Cutting a C₁₂H₁₀ hydrocarbon with one square and one hexagon into fragments: lower bounds in the Hubbard model

The molecule is C₁₂H₁₀, with the SMILES C=CC=C1C=C2C=CC2=CC1=C. Its 12 carbons, numbered in that order, have one π orbital each, and the 13 bonds are 1–2–…–12, 4–11 and 6–9. The Hamiltonian is H = −t Σ hᵢⱼ + U Σ nᵢ↑nᵢ↓, where hᵢⱼ = Σσ (c†ᵢσ cⱼσ + h.c.) hops along a bond. Here t = 1 and U = 2, so energies are in units of t.

We bound E₀, the lowest energy of this finite lattice model with 12 π electrons, using interacting pieces of at most six atoms.

Bounds are rounded outwards (lower ones down, upper ones up), unless marked “about”. Gaps and percentages come from the printed numbers.

From above, the best determinant found, which breaks spin symmetry with |n↑ − n↓| up to 0.64, gives −9.397 and a Lanczos vector of spin 0 over 853,776 determinants gives E₀ ≤ −10.205, with a hopping energy of −14.2. For a lower bound, put xᵢ = nᵢ − 1 and qᵢ = xᵢ²/2. Since Σxᵢ = 0, the on-site terms equal 2Σqᵢ. If H is cut into pieces, E₀ is at least the sum of their lowest eigenvalues, each taken over all electron numbers N and spins S (Anderson's bound).

Start with the squares and hexagons with linking pieces. A linking piece is a bond that those rings miss, with its neighbours if that makes at most six. Each term is shared equally among those of the five pieces that contain it.

piece | how many | N, S | energy ≥
−h₁₂ − (1/2)(h₂₃ + h₃₄) + 2q₁ + q₂ + q₃ + (1/2)q₄ | 1 | 4, 0 | −2.22530
−(1/2)(h₂₃ + h₃₄ + h₄₅) − (1/3)h₄,₁₁ + q₂ + q₃ + q₅ + (1/2)q₄ + (2/3)q₁₁ | 1 | 5, 1/2 | −1.65902
−(1/2)(h₄₅ + h₆₉ + h₁₀,₁₁) − (1/3)h₄,₁₁ − (h₅₆ + h₉,₁₀) + (1/2)q₄ + q₅ + q₆ + q₉ + q₁₀ + (2/3)q₁₁ | 1 | 6, 0 | −4.14406
−(1/3)h₄,₁₁ − (1/2)h₁₀,₁₁ − h₁₁,₁₂ + (1/2)q₄ + q₁₀ + (2/3)q₁₁ + 2q₁₂ | 1 | 4, 1 | −1.71126
−(h₆₇ + h₇₈ + h₈₉) − (1/2)h₆₉ + q₆ + q₉ + 2(q₇ + q₈) | 1 | 4, 0 | −2.91925

So E₀ ≥ −2.22530 − 1.65902 − 4.14406 − 1.71126 − 2.91925 = −12.65889. The pieces' ground states disagree: ⟨h₂₃⟩ is 0.59 in {1, 2, 3, 4} but 1.64 in {2, 3, 4, 5, 11} (the trial state has 0.96), and ⟨q₄⟩ is 0.033 in {4, 10, 11, 12} but 0.199 in {2, 3, 4, 5, 11} (the trial state has 0.188). Moving a little of a term to the piece where it contributes the higher energy raises the sum.

The next table tunes the shares, then adds a free-electron piece that spans the whole graph (its minimum is −Σ|one-electron levels|), and then lets overlapping pieces trade terms Sᵢ·Sⱼ, xᵢxⱼ and longer hops that cancel in the sum. A piece that lies inside a larger one is dropped.

pieces | how many | atoms in each | equal | tuned | free piece | trades | gap/hopping energy | seconds
bonds | 13 | 2 | −20.724 | −20.684 | −13.547 | −13.547 | 24% | 1.3
stars (an atom and its neighbours) | 10 | 3–4 | −12.925 | −11.792 | −11.527 | −11.468 | 8.9% | 2.2
connected triples | 18 | 3 | −14.298 | −13.480 | −12.083 | −12.060 | 13% | 3.7
squares and hexagons with linking pieces | 5 | 4–6 | −12.659 | −11.420 | −11.258 | −11.019 | 5.7% | 5.4
connected sets of four | 25 | 4 | −14.256 | −11.186 | −11.176 | −10.963 | 5.3% | 17
bonds with all their neighbours | 8 | 4–6 | −12.716 | −10.923 | −10.912 | −10.588 | 2.7% | 15

For the bonds with all their neighbours, the three steps remove 71%, 0.4% and 13% of the equal shares' gap. The connected sets of four end above the squares and hexagons with linking pieces, although the latter have up to six atoms. Without the free piece, the tuned bonds do worse than simply dropping U, which gives about −15.20.

Here is a whole certificate on the bonds with all their neighbours, with the shares from the column “tuned” rounded. Four pieces are left with no terms. A piece's slack is its mean in the trial state less its bound.

piece | copies | N, S | energy ≥ | slack
−(h₁₂ + h₂₃) − 0.2h₃₄ + 2(q₁ + q₂) + 1.4q₃ − 0.3q₄ | 1 | 3, 1/2 or 5, 1/2 | −2.083 | 0.106
−0.8h₃₄ − h₄₅ − 0.5(h₄,₁₁ + h₅₆) + 0.6q₃ + 2.4q₄ + 2.1q₅ − 0.1q₁₁ | 1 | 4, 0 or 6, 0 | −2.446 | 0.282
−0.5(h₄,₁₁ + h₉,₁₀) − (h₁₀,₁₁ + h₁₁,₁₂) − 0.1q₄ + 2(q₁₀ + q₁₂) + 2.1q₁₁ | 1 | 5, 1/2 | −2.576 | 0.146
−0.5(h₅₆ + h₉,₁₀) − (h₆₇ + h₆₉ + h₇₈ + h₈₉) − 0.1q₅ + 2(q₆ + q₇ + q₈ + q₉) | 1 | 6, 0 | −3.835 | 0.200

So E₀ ≥ −2.083 − 2.446 − 2.576 − 3.835 = −10.940. The slacks add up to 0.734, which is this certificate's gap up to rounding, and 38% of that lies in the piece on {3, 4, 5, 6, 11}. The best entry in the table of all the cuts gives −10.588 ≤ E₀ ≤ −10.205.